Quantum free energy of a crystal with the L1₀ structure at T = 1/10

An infinite crystal has lattice vectors (1, 1, 0), (1, −1, 0) and (0, 0, 2), with A of mass 4 at (0, 0, 0) and B of mass 1 at (1, 0, 1). Each pair along a unit vector n has energy ½κ(n·(u − u′))² in its displacements, with κ = 1 at distance √2. With ħ and Boltzmann's constant 1, bound W, the excess of the quantum over the classical free energy per mode.

Bounds are rounded outwards (lower ones down, upper ones up), and the gaps between them come from the printed numbers.

W is the mean of g = T ln(sinh y/y), y = 5√x, over the eigenvalues x = ω² of D, the matrix of force constants with each row divided by the mass of its site. As a sum of T ln(1 + x/ν²) over Matsubara frequencies ν, g(x) has derivatives of alternating sign. Since (a − b)² ≤ 2a² + 2b² for each spring, x is at most twice the highest ω² of one atom with the rest clamped, so x ≤ 8.

Site A has four springs to mass 4 and eight springs to mass 1, so its own block of D has eigenvalues 1, 1, 1 and it adds to tr D² 3×1² + 4×1/16 + 8×1/4 = 21/4.
Site B has eight springs to mass 4 and four springs to mass 1, so its own block of D has eigenvalues 4, 4, 4 and it adds to tr D² 3×4² + 8×1/4 + 4×1 = 54.

For k = 0, 1, …, the moments mₖ = ⟨xᵏ⟩ begin 1, 5/2, 79/8, 735/16, 29273/128, 303325/256, 3235801/512, 35322705/1024. The means of (8 − x)xᵏ begin 11/2, 81/8, 529/16, 17767/128, 165043/256, 1617399/512.

A Gauss, Radau or Lobatto rule replaces the spectrum by a few weighted nodes with the same moments up to order K, fixing none, one or both ends of x's range as nodes. The others are the roots of a polynomial that is orthogonal under the weight which vanishes at those ends. The rule integrates a Hermite interpolant of g, whose remainder has one sign, so rules with a node at 0 give lower bounds and the others upper bounds.
K = 1: Lobatto gives (11/16) g(0) + (5/16) g(8), so W ≥ 0.337.
   Gauss gives g(5/2), so W ≤ 0.515.
K = 2: Radau gives (29/79) g(0) + (50/79) g(79/20), so W ≥ 0.439.
   Radau gives (242/271) g(81/44) + (29/271) g(8) ≈ 0.373 + 0.116, so W ≤ 0.489.
K = 3: Lobatto gives 0.2999 g(0) + 0.6549 g(529/162) + 0.045184 g(8) ≈ 0 + 0.40217 + 0.04880, so W ≥ 0.450.
   Gauss, from the roots of 232x² − 1360x + 1109, gives 0.6104 g(0.9789) + 0.3896 g(4.883) ≈ 0.162 + 0.310, so W ≤ 0.472.
K = 4: Radau, from the roots of 17744x² − 120940x + 151667, gives 0.1618 g(0) + 0.52090 g(1.6568) + 0.3173 g(5.159) ≈ 0 + 0.20215 + 0.26126, so W ≥ 0.4634.
   Radau, from the roots of 81232x² − 438956x + 319763, gives 0.5666 g(0.8678) + 0.4212 g(4.536) + 0.01223 g(8) ≈ 0.1375 + 0.3197 + 0.0132, so W ≤ 0.4704.
K = 5: Lobatto, from the roots of 5116208x² − 31757920x + 33564699, gives 0.1200 g(0) + 0.5116 g(1.351) + 0.3622 g(4.856) + 0.006228 g(8) ≈ 0 + 0.1718 + 0.2871 + 0.0067, so W ≥ 0.4656.
   Gauss, from the roots of 785248x³ − 7581360x² + 19779914x − 10656185, gives 0.49082 g(0.72515) + 0.31312 g(3.3601) + 0.19606 g(5.5694) ≈ 0.10384 + 0.19591 + 0.16937, so W ≤ 0.4692.

Gaps are relative to the last row's midpoint, W ≈ 0.468, and some odd K are skipped.
K | W ≥ | W ≤ | gap/W
6 | 0.4676 | 0.4690 | 0.30%
7 | 0.46794 | 0.46862 | 0.15%
8 | 0.46828 | 0.46858 | 0.064%
10 | 0.468395 | 0.468479 | 0.018%
12 | 0.468435 | 0.468458 | 0.0049%
These rules and 12 exact moments took 0.5 s. The Wigner–Kirkwood series begins with about 1.042 − 3.429 + 25.32 − 236.3 ≈ −213.4, with growing terms. Over a range of T, K = 8 gives:
T | W ≥ | W ≤
2/5 | 0.222735 | 0.222736
1/5 | 0.348068 | 0.348080
1/10 | 0.46828 | 0.46858
1/20 | 0.5614 | 0.5627
1/40 | 0.6248 | 0.6270

The derivatives of √x alternate too, so the K = 12 rules put the zero-point energy per mode at 0.7243 ≤ ⟨ω⟩/2 ≤ 0.7255.